19 + 5 unequal charges on the sphere S² with the long-range repulsion −r

24 classical particles lie on the unit sphere in ℝ³: 19 of kind A with charge q = 1 and 5 of kind B with charge q = 3. A pair at chord distance r has the energy qq′ times −r. Enclose the lowest total energy E₀.

Bounds are rounded outwards (lower ones down, upper ones up). Unless stated otherwise, gaps come from the printed bounds, and shares of the gap are rounded so that they add up.

With t = x·y = 1 − r²/2, two unit charges have f(t) = −(2 − 2t)^(1/2). The zonal polynomials of S² are P₁ = t, P₂ = (3t² − 1)/2, P₃ = (5t³ − 3t)/2, P₄ = (35t⁴ − 30t² + 3)/8, … By the addition theorem, Σ_ij z_i z_j P_k(t_ij) ≥ 0 for any weights z.

First take z = q. Then any h = Σ c_k P_k ≤ f with c₁, c₂, … ≥ 0 gives E₀ ≥ [1156c₀ − 64h(1)]/2, as Σq = 34 and Σq² = 64. That is the Delsarte–Yudin problem for M = 289/16 ≈ 18.063 equal particles. If their low multipoles vanished, a particle's partners would have Σ t^j = M⟨t^j⟩ − 1, with the uniform average ⟨t^j⟩, that is −1, 5.0208, −1, 2.6125, −1, 1.5804, … The best h of degree m touches f at the nodes t of their Gauss or Radau rule, with weights w, and proves 32 Σ w f. The table uses the unrounded t and w.
m | t (w) | f(t) | lower bound
1 | −0.059 (17.06) | −1.455 | −794.5
2 | −1 (4.22), 0.250 (12.85) | −2.000, −1.224 | −773.19
3 | −0.611 (8.33), 0.468 (8.73) | −1.795, −1.031 | −766.65
4 | −1 (1.81), −0.358 (8.42), 0.559 (6.84) | −2.000, −1.648, −0.9393 | −765.13
5 | −0.808 (4.28), −0.134 (7.17), 0.611 (5.6) | −1.902, −1.506, −0.8818 | −764.617
6 | −1 (0.76), −0.696 (4.5), −0.063 (6.5), 0.622 (5.31) | −2.000, −1.842, −1.458, −0.8691 | −764.551

A single h touches f at the same t for all pairs, whatever their charges. Instead give pairs of the kinds a and b their own h_ab = c_ab + Σ G_k[a, b] P_k ≤ f. If the matrices G_k are positive semidefinite, each multipole term T_k = ½ Σ_ij q_i q_j G_k[a_i, a_j] P_k(t_ij) is nonnegative, and E is a constant plus Σ_pairs qq′(f − h_ab) + Σ T_k. A certificate of degree 4, checked in interval arithmetic, is
h_AA = −1.3419 + 0.7834 P₁ + 0.1648 P₂ + 0.0601 P₃ + 0.0205 P₄
h_AB = −1.34374 + 0.7733 P₁ + 0.1525 P₂ + 0.047 P₃ + 0.0115 P₄
h_BB = −1.34721 + 0.7634 P₁ + 0.1412 P₂ + 0.0371 P₃ + 0.0065 P₄
The G_k pass an exact positivity test, with determinants 5.5×10⁻⁵, 1.4×10⁻⁵, 2.1×10⁻⁵, 1.0×10⁻⁶. The constant is qq′c_ab for each pair, less ½q² Σ_k G_k[a, a] for each particle:
E₀ ≥ 171 × (−1.3419) + 285 × (−1.34374) + 90 × (−1.34721) − 9.5 × 1.0288 − 22.5 × 0.9482 = −764.7878.

Semidefinite programs give the best certificates. The middle columns are the dual optimum's nearest shell with at least 0.05 partners, as t (partners), and are uncertified.
degree | A around A | A around B | B around B | lower bound | seconds
1 | −0.001 (18) | −0.068 (19) | −0.139 (4) | −794.3 | 0.05
2 | 0.33 (14.21) | 0.234 (13.4) | 0.131 (3.39) | −772.97 | 0.08
4 | 0.672 (7.99) | 0.513 (6.36) | 0.363 (2.6) | −764.761 | 0.1
6 | 0.773 (5.4) | 0.556 (4.85) | 0.371 (2.88) | −763.988 | 0.2
8 | 0.798 (4.7) | 0.593 (3.16) | 0.4 (3.14) | −763.8430 | 0.3
13 | 0.803 (4.57) | 0.59 (3) | 0.409 (3.13) | −763.8316 | 0.4
22 | 0.804 (4.53) | 0.59 (2.99) | 0.409 (3.13) | −763.8308 | 1.1

The best of 800 numerical descents (point group Cs) has its nearest pairs in these ranges (up to four in a row).
pairs | t (partners) | energy of all such pairs
A around A | 0.84 to 0.75 (4.42), 0.51 to 0.19 (5.89), −0.04 to −0.28 (3.89), −0.37 to −0.41 (0.74) | −211.76587
A around B | 0.66 to 0.53 (3.4), 0.17 to 0.01 (4), −0.23 to −0.53 (6.8), −0.78 to −0.88 (3.8) | −436.54733
B around B | 0.42 to 0.39 (2.8), −0.43 (0.4), −0.54 (0.8) | −115.49639
So −763.8308 ≤ E₀ ≤ −763.8095. Relative to the correlation energy (the 35.81 saved over random positions), the gap is 2.1% with a single h of degree 6, and with matrices 85% at degree 1, 26% at 2, 2.7% at 4, 0.50% at 6, 0.094% at 8, 0.062% at 13 and 0.059% at 22.

From unrounded values, the last gap comes from T₃ (32%), f − h on AB pairs (15%), f − h on AA pairs (12%), T₇ (9%) and other terms, each no larger (32% in all). In the degree-22 certificate, the top eigenvectors of G₁, G₂, …, times the charges, weight a B 2.95, 2.69, 2.2, 1.46, 0.61 times as much as an A, against the charge ratio 3.